A relativistic kinetic energy with a quartic potential on the line

(a) A particle on the line has H = √(p² + M²) + V with M = 0 and V = x⁴ − x²/2 + |x|/2 (ħ = c = 1). Enclose its lowest energy E₀.
(b) Enclose its lowest energy E₀ among odd states. The rest is as in (a).

Bounds are rounded outwards (lower ones down, upper ones up), and Kato's constant is rounded down. Gaps and percentages come from the rounded numbers as printed.

(a) As e^(−t|p|) preserves positivity, Barta's |p| ≥ (|p|φ)/φ holds for φ > 0. On the Poisson kernel b(b² + x²)^(−1), |p| acts as −∂/∂b. Take x > 0, since all terms are even.

φ = (25/16 + x²)^(−1) gives |p| ≥ (5/4 − 4x²/5)/(25/16 + x²). With U = V + (5/4 − 4x²/5)/(25/16 + x²),
  (16x² + 25)(U − 29/40) = 16x⁶ + 17x⁴ + 8x³ − 369x²/10 + 25x/2 + 15/8 = (x − 5/8)²(16x⁴ + 20x³ + 143x²/4 + 359x/8 + 24/5) + 549x²/1280 + 497x/512 ≥ 0
so E₀ ≥ 29/40 = 0.725.

Upper bound. The state ψ = e^(−a²x²/2) has ⟨H⟩ = a/√π + 3/(4a⁴) − 1/(4a²) + 1/(2√π·a). That is least near a = 1.38, and a = 4/3 gives E₀ ≤ 4/(3√π) + 243/1024 − 9/64 + 3/(8√π) < 1.061.

So 0.725 ≤ E₀ ≤ 1.061, a gap of 32% of the height above M + min V (1.05). Numerically (uncertified) E₀ ≈ 1.0537. On the same scale the lower bound misses it by 31%, and the upper by 0.70%.

(b) Writing ψ = xf(|x|) makes f a radial function in 3 dimensions, on which |p| acts as it does there. On the Poisson kernel b(b² + x²)^(−2), and on its integral over b, |p| acts as −∂/∂b.

Kato's inequality has the constant 2/π > 5/8 here, so |p| ≥ (5/8)/x. With U = V + (5/8)/x,
  x(U − 7/6) = x⁵ − x³/2 + x²/2 − 7x/6 + 5/8 = x(x − 2/3)²(x² + 4x/3 + 5/6) + (55/54)(x − 83/110)² + 67/1485 ≥ 0
so E₀ ≥ 7/6 > 1.166.

φ = (1 + x²)^(−1) gives |p| ≥ 2/(1 + x²). With U = V + 2/(1 + x²),
  (x² + 1)(U − 13/8) = x⁶ + x⁴/2 + x³/2 − 17x²/8 + x/2 + 3/8 = (x − 3/4)²(x⁴ + 3x³/2 + 58x²/27 + 8x/3 + 2/3) + 17x⁴/432 + 61x³/288 ≥ 0
so E₀ ≥ 13/8 = 1.625.

φ = (25/16 + x²)^(−2) gives |p| ≥ (15/4 − 4x²/5)/(25/16 + x²). With U = V + (15/4 − 4x²/5)/(25/16 + x²),
  (16x² + 25)(U − 23/12) = 16x⁶ + 17x⁴ + 8x³ − 1679x²/30 + 25x/2 + 145/12 = (x − 3/4)²(16x⁴ + 24x³ + 44x² + 121x/2 + 61/30) + 8(x − 7/6)² + 89x/480 + 73/1440 ≥ 0
so E₀ ≥ 23/12 > 1.916.

Upper bound. The state f = e^(−a²x²/2) has ⟨H⟩ = 2a/√π + 15/(4a⁴) − 3/(4a²) + 1/(√π·a). That is least near a = 1.64, and a = 5/3 gives E₀ ≤ 10/(3√π) + 243/500 − 27/100 + 3/(5√π) < 2.436.

So 1.916 ≤ E₀ ≤ 2.436, a gap of 21% of the height above M + min V (2.43). Numerically (uncertified) E₀ ≈ 2.4260. On the same scale the lower bounds 1.166, 1.625 and 1.916 miss it by 52%, 33% and 21%, and the upper by 0.41%.